Testing whether energies add for a sextic double well

A particle on the line has H = −d²/dx² + V with V = 4x⁶ + 2x⁴ − 2x³ + x/4 (ħ²/2m = 1). E₀ is its lowest energy. Let e₁ and e₂ be the corresponding energies with V replaced by V₁ = 2x⁶ + x/4 and by V₂ = 2x⁶ + 2x⁴ − 2x³. Prove or refute the claim E₀ ≥ e₁ + e₂.

Bounds are rounded outwards (lower ones down, upper ones up). Percentages and bounds on e₁ + e₂ come from the rounded numbers as printed.

Adding the two Hamiltonians counts the kinetic energy twice, so the claim is not automatic. For real W(x), integrating ‖ψ′ + Wψ‖² by parts gives H = A†A + U, with A = d/dx + W and U = V + W′ − W². As A†A ≥ 0, H ≥ inf U, and a number lies under U if the difference can be written with no negative term.

For V₁. With W = bx³ + ax, U = (2 − b²)x⁶ − 2abx⁴ + (3b − a²)x² + x/4 + a, and inf U is largest near a = 1.21 and b = 0.881. For W = x³ + 7x/6,
  W′ = 3x² + 7/6 and W² = x⁶ + 7x⁴/3 + 49x²/36
  U = x⁶ − 7x⁴/3 + 59x²/36 + x/4 + 7/6
  U − 11/10 = x⁶ − 7x⁴/3 + 59x²/36 + x/4 + 1/15 = (15/64)(x + 8/15)² + x²(x² − 7/6)² + 25x²/576 ≥ 0
so e₁ ≥ 11/10 = 1.1.

For V₂. With W = bx³ + ax, U = (2 − b²)x⁶ + (2 − 2ab)x⁴ − 2x³ + (3b − a²)x² + a, and inf U is largest near a = 1.22 and b = 0.987. For W = x³ + 6x/5,
  W′ = 3x² + 6/5 and W² = x⁶ + 12x⁴/5 + 36x²/25
  U = x⁶ − 2x⁴/5 − 2x³ + 39x²/25 + 6/5
  U − 6/5 = x⁶ − 2x⁴/5 − 2x³ + 39x²/25 = x²(x − 4/5)²[(x + 4/5)² + 193/1775] + (1369/1775)x²(x − 219/185)² ≥ 0
so e₂ ≥ 6/5 = 1.2.

For V. Take ψ = φ = e^(−3x²/2), so that ψ′/φ = −3x. Averaging over the normalized φ², x is Gaussian with mean 0 and variance 1/6, so ⟨x⟩ = 0, ⟨x²⟩ = 1/6, ⟨x³⟩ = 0, ⟨x⁴⟩ = 1/12 and ⟨x⁶⟩ = 5/72. Then
  kinetic = ⟨9x²⟩ = 3/2
  potential = ⟨4x⁶ + 2x⁴ − 2x³ + x/4⟩ = 5/18 + 1/6 = 4/9
and E₀ ≤ 3/2 + 4/9 = 35/18 < 1.95.

So E₀ ≤ 1.95 < 2.30 ≤ e₁ + e₂, and the claim is false. Numerically (uncertified) e₁ ≈ 1.357, e₂ ≈ 1.586 and E₀ ≈ 1.814, so the sum is off by 61% of the zero-point energy (1.85).